An exciton in one subband of a thick well

The attraction v is the mean of 1/√(r² + z²) over a Gaussian separation z with standard deviation w = 0.25. In excitonic units the relative motion in the continuum plane has H = −½∇² + V, with V = −v. Enclose E, the third level with angular momentum m = 0.

Bounds are rounded outwards (lower ones down, upper ones up), and coefficients so as to lower each tangent and raise the parabola; even an exact value may get a small safety margin. Gaps and percentages come from the printed numbers.

Near 0, v ≈ 3.192 ln(0.5298/r), and far out v ≈ 1/r − 0.03125/r³. Since V ≥ −1/r, the Coulomb level with two nodes, n = 5/2, gives E ≥ −1²/(2·2.5²) = −2/25. V is convex in 1/r, so it lies above its tangent at r = 6.4, −0.0003 − 0.9978/r. Hence E ≥ −0.0003 − 0.9978²/(2·2.5²) ≥ −0.08. V is concave in r², so it lies below the parabola −0.05999 + 0.000032r² that touches at r = 25. Its frequency is ω = √0.000064, so E ≤ −0.05999 + 5ω ≤ −0.01998.

Some values, each from the unrounded v:
r | r·v | V | tangent | parabola
0.3 | 0.829 | −2.76 | −3.33 | −0.0600
1 | 0.972 | −0.972 | −0.998 | −0.0600
3 | 0.997 | −0.332 | −0.333 | −0.0597
5 | 0.999 | −0.200 | −0.200 | −0.0592
8 | 1.00 | −0.125 | −0.125 | −0.0579
10 | 1.00 | −0.100 | −0.100 | −0.0568
20 | 1.00 | −0.0500 | −0.0502 | −0.0472
30 | 1.00 | −0.0333 | −0.0336 | −0.0312
50 | 1.00 | −0.0200 | −0.0203 | 0.0200

Temple's E ≥ ⟨H⟩ − variance/(ρ − ⟨H⟩) needs a floor ρ under all but three levels of m = 0. The tangent at r = 12, with n = 7/2, gives −0.00004 − 0.9994²/(2·3.5²) ≥ −0.04081. That is used as ρ.

Lehmann's and Ritz's bounds from (1 + αr)exp(−αr), with a geometric sequence of α chosen afresh in each row. The moments (uncertified) are Ritz's, and the variance is that of the mixture with the highest Temple bound. Gaps are relative to the binding at the best upper bound.
functions | first α | ratio | ⟨r⟩ | ⟨v⟩ | variance | lower | upper | gap/binding | seconds, given the α
3 | 0.24 | 1.2 | 17.4 | 0.0684 | 4.6e-4 | −0.085 | −0.053 | 0.46 | 0.08
4 | 0.2 | 1.5 | 11.2 | 0.120 | 3.8e-4 | −0.083 | −0.067 | 0.23 | 0.06
5 | 0.2 | 1.5 | 10.9 | 0.133 | 3.3e-4 | −0.080 | −0.068 | 0.17 | 0.07
7 | 0.2 | 2 | 12.9 | 0.116 | 1.3e-4 | −0.0717 | −0.0674 | 0.062 | 0.08
10 | 0.06 | 2 | 10.9 | 0.136 | 7.9e-5 | −0.0709 | −0.0697 | 0.017 | 0.1
14 | 0.3 | 1.5 | 10.9 | 0.134 | 2.2e-6 | −0.069961 | −0.069886 | 0.0011 | 0.1
19 | 0.2 | 1.5 | 10.8 | 0.134 | 2.6e-7 | −0.0698998 | −0.0698939 | 8.4e-5 | 0.3

So −0.0698998 ≤ E ≤ −0.0698939. Half of the variance comes from r < 6.7 with three functions, and from r < 13 with 19. Relative to the binding energy, the earlier lower bounds fall short of the best upper one by 14% (Coulomb) and 14% (tangent).

Varying w:
w | tangent | parabola | lower | upper
0.0875 | −0.0801 | −0.01998 | −0.07492 | −0.07470
0.175 | −0.0801 | −0.01998 | −0.07197 | −0.07181
0.25 | −0.08 | −0.01998 | −0.069900 | −0.069893
0.35 | −0.0798 | −0.01998 | −0.067848 | −0.067797
0.7 | −0.0791 | −0.01997 | −0.06272 | −0.06261